Anticommuting sets for the Majorana–Hubbard model on a graph of six sites and seven bonds

The γᵢ are Hermitian, with γᵢγⱼ + γⱼγᵢ = 2δᵢⱼ, and act on 8 states, of both fermion parities. A string is a Hermitian product such as iγ₁γ₂, and squares to 1. Enclose the lowest eigenvalue E₀ of
  (a) H = iγ₁γ₂ + iγ₁γ₃ + 3iγ₂γ₃ + iγ₂γ₄ + iγ₃γ₄ + 3iγ₄γ₅ + 3iγ₄γ₆ − 2γ₁γ₂γ₃γ₄ − γ₁γ₃γ₄γ₆ + 2γ₂γ₃γ₄γ₆
  (b) H = 3iγ₁γ₂ + 3iγ₁γ₃ − iγ₂γ₃ − iγ₂γ₄ − iγ₃γ₄ + 3iγ₄γ₅ + 3iγ₄γ₆ − γ₁γ₃γ₄γ₆

Bounds are rounded outwards (lower ones down, upper ones up). Percentages come from the rounded numbers as printed.

(a) Giving each term its own lowest eigenvalue, E₀ ≥ −18. These terms anticommute:
  iγ₁γ₂ with iγ₁γ₃, iγ₂γ₃, iγ₂γ₄, γ₁γ₃γ₄γ₆, γ₂γ₃γ₄γ₆
  iγ₁γ₃ with iγ₂γ₃, iγ₃γ₄, γ₂γ₃γ₄γ₆
  iγ₂γ₃ with iγ₂γ₄, iγ₃γ₄, γ₁γ₃γ₄γ₆
  iγ₂γ₄ with iγ₃γ₄, iγ₄γ₅, iγ₄γ₆, γ₁γ₃γ₄γ₆
  iγ₃γ₄ with iγ₄γ₅, iγ₄γ₆
  iγ₄γ₅ with iγ₄γ₆, γ₁γ₂γ₃γ₄, γ₁γ₃γ₄γ₆, γ₂γ₃γ₄γ₆
  iγ₄γ₆ with γ₁γ₂γ₃γ₄
  γ₁γ₂γ₃γ₄ with γ₁γ₃γ₄γ₆, γ₂γ₃γ₄γ₆
  γ₁γ₃γ₄γ₆ with γ₂γ₃γ₄γ₆
A sum Σ aP of mutually anticommuting strings squares to Σ a², so it is at least −√(Σ a²). Splitting the terms into such groups,
  iγ₁γ₂ + iγ₁γ₃ + 3iγ₂γ₃ ≥ −√(1 + 1 + 9) = −√11
  iγ₂γ₄ + iγ₃γ₄ + 3iγ₄γ₅ + 3iγ₄γ₆ ≥ −√(1 + 1 + 9 + 9) = −2√5
  −2γ₁γ₂γ₃γ₄ − γ₁γ₃γ₄γ₆ + 2γ₂γ₃γ₄γ₆ ≥ −√(4 + 1 + 4) = −3
and E₀ ≥ −3 − 2√5 − √11 ≥ −10.7888.

Putting a = ⟨P⟩ gives Σ⟨P⟩² ≤ 1 on any such set. These inequalities can be added with weights, even where the sets overlap. The weighted sets
  3 × {iγ₁γ₂, iγ₁γ₃, iγ₂γ₃}
  1 × {iγ₁γ₃, iγ₂γ₃, iγ₃γ₄}
  4 × {iγ₂γ₄, iγ₃γ₄, iγ₄γ₅, iγ₄γ₆}
  3 × {iγ₄γ₅, iγ₄γ₆, γ₁γ₂γ₃γ₄}
  2 × {iγ₁γ₂, iγ₂γ₃, iγ₂γ₄, γ₁γ₃γ₄γ₆}
  5 × {iγ₄γ₅, γ₁γ₂γ₃γ₄, γ₁γ₃γ₄γ₆, γ₂γ₃γ₄γ₆}
add up to 5⟨iγ₁γ₂⟩² + 4⟨iγ₁γ₃⟩² + 6⟨iγ₂γ₃⟩² + 6⟨iγ₂γ₄⟩² + 5⟨iγ₃γ₄⟩² + 12⟨iγ₄γ₅⟩² + 7⟨iγ₄γ₆⟩² + 8⟨γ₁γ₂γ₃γ₄⟩² + 7⟨γ₁γ₃γ₄γ₆⟩² + 5⟨γ₂γ₃γ₄γ₆⟩² ≤ 18. By Cauchy–Schwarz, with each squared coupling divided by its coefficient in that sum,
  ⟨H⟩² ≤ 18·(1/5 + 1/4 + 9/6 + 1/6 + 1/5 + 9/12 + 9/7 + 4/8 + 1/7 + 4/5) = 3651/35,
so E₀ ≥ −10.2135.

For an upper bound, start from the uniform mixture with iγ₂γ₃ = iγ₄γ₅ = −1. With c = cos θ and s = sin θ, U = exp(iθG/2) has U†PU = cP + i·sPG if P anticommutes with G. Apply U in turn for
  G = iγ₅γ₆, c₁ = 3/5, s₁ = 4/5
  G = γ₁γ₂γ₃γ₅, c₂ = 4/5, s₂ = −3/5
  G = iγ₃γ₄, c₃ = 40/41, s₃ = 9/41
Only products of the fixed strings have nonzero means in the starting state, so ⟨iγ₁γ₂⟩ = ⟨iγ₃γ₄⟩ = ⟨γ₁γ₃γ₄γ₆⟩ = 0, ⟨iγ₁γ₃⟩ = c₁s₂s₃ = −81/1025, ⟨iγ₂γ₃⟩ = −c₃ = −40/41, ⟨iγ₂γ₄⟩ = −s₃ = −9/41, ⟨iγ₄γ₅⟩ = −c₁c₂c₃ = −96/205, ⟨iγ₄γ₆⟩ = −s₁c₃ = −32/41, ⟨γ₁γ₂γ₃γ₄⟩ = −c₁s₂ = 9/25, ⟨γ₂γ₃γ₄γ₆⟩ = −s₁ = −4/5. This gives ⟨H⟩ = −81/1025 + 3·(−40/41) − 9/41 + 3·(−96/205) + 3·(−32/41) − 2·(9/25) + 2·(−4/5) = −9524/1025 ≤ −9.2917.

Hence −10.2135 ≤ E₀ ≤ −9.2917, a gap of 9.9% of the trial energy's depth below the spectrum's mean (at 0). Numerically (uncertified) E₀ ≈ −9.5283, so the lower bound has 74% of the slack. In the numerical ground state the sets have Σ⟨P⟩² ≈ 0.93, 0.92, 0.89, 0.93, 0.95, 0.99. Equality in the bound would need, among other things, ⟨iγ₁γ₃⟩ ≈ −0.44, ⟨γ₁γ₂γ₃γ₄⟩ ≈ 0.44 and ⟨γ₁γ₃γ₄γ₆⟩ ≈ 0.25, where that state has −0.17, 0.33 and 0.02.

(b) Term by term, E₀ ≥ −16. These terms anticommute:
  iγ₁γ₂ with iγ₁γ₃, iγ₂γ₃, iγ₂γ₄, γ₁γ₃γ₄γ₆
  iγ₁γ₃ with iγ₂γ₃, iγ₃γ₄
  iγ₂γ₃ with iγ₂γ₄, iγ₃γ₄, γ₁γ₃γ₄γ₆
  iγ₂γ₄ with iγ₃γ₄, iγ₄γ₅, iγ₄γ₆, γ₁γ₃γ₄γ₆
  iγ₃γ₄ with iγ₄γ₅, iγ₄γ₆
  iγ₄γ₅ with iγ₄γ₆, γ₁γ₃γ₄γ₆
Grouping the terms,
  3iγ₁γ₂ + 3iγ₁γ₃ − iγ₂γ₃ ≥ −√(9 + 9 + 1) = −√19
  −iγ₂γ₄ − iγ₃γ₄ + 3iγ₄γ₅ + 3iγ₄γ₆ ≥ −√(1 + 1 + 9 + 9) = −2√5
  −γ₁γ₃γ₄γ₆ ≥ −1
and E₀ ≥ −1 − 2√5 − √19 ≥ −9.8311.

The weighted sets
  6 × {iγ₁γ₂, iγ₁γ₃, iγ₂γ₃}
  6 × {iγ₂γ₄, iγ₃γ₄, iγ₄γ₅, iγ₄γ₆}
  1 × {iγ₁γ₂, iγ₂γ₃, iγ₂γ₄, γ₁γ₃γ₄γ₆}
  1 × {iγ₂γ₄, iγ₄γ₅, γ₁γ₃γ₄γ₆}
add up to 7⟨iγ₁γ₂⟩² + 6⟨iγ₁γ₃⟩² + 7⟨iγ₂γ₃⟩² + 8⟨iγ₂γ₄⟩² + 6⟨iγ₃γ₄⟩² + 7⟨iγ₄γ₅⟩² + 6⟨iγ₄γ₆⟩² + 2⟨γ₁γ₃γ₄γ₆⟩² ≤ 14. By Cauchy–Schwarz,
  ⟨H⟩² ≤ 14·(9/7 + 9/6 + 1/7 + 1/8 + 1/6 + 9/7 + 9/6 + 1/2) = 1093/12,
so E₀ ≥ −9.5438.

For an upper bound, start from the uniform mixture with iγ₁γ₂ = iγ₄γ₅ = −1. Apply U in turn for
  G = iγ₅γ₆, c₁ = 21/29, s₁ = 20/29
  G = iγ₂γ₃, c₂ = 4/5, s₂ = 3/5
  G = iγ₁γ₃, c₃ = 24/25, s₃ = 7/25
  G = iγ₁γ₄, c₄ = 40/41, s₄ = 9/41
Then ⟨iγ₁γ₂⟩ = −c₂c₃c₄ = −768/1025, ⟨iγ₁γ₃⟩ = −s₂c₄ = −24/41, ⟨iγ₂γ₃⟩ = c₂s₃ = 28/125, ⟨iγ₂γ₄⟩ = c₂c₃s₄ = 864/5125, ⟨iγ₃γ₄⟩ = s₂s₄ = 27/205, ⟨iγ₄γ₅⟩ = −c₁c₄ = −840/1189, ⟨iγ₄γ₆⟩ = −s₁c₄ = −800/1189, ⟨γ₁γ₃γ₄γ₆⟩ = −s₁s₂ = −12/29. This gives ⟨H⟩ = 3·(−768/1025) + 3·(−24/41) − 28/125 − 864/5125 − 27/205 + 3·(−840/1189) + 3·(−800/1189) + 12/29 ≤ −8.2523.

Hence −9.5438 ≤ E₀ ≤ −8.2523, a gap of 16% of the trial energy's depth below the spectrum's mean (at 0). Numerically E₀ ≈ −8.3343, so the lower bound has 94% of the slack. In the ground state the sets have Σ⟨P⟩² ≈ 0.96, 1.00, 0.73, 0.70. Equality in the bound would need, among other things, ⟨γ₁γ₃γ₄γ₆⟩ ≈ 0.73, ⟨iγ₁γ₃⟩ ≈ −0.73 and ⟨iγ₄γ₆⟩ ≈ −0.73, where that state has −0.29, −0.58 and −0.60.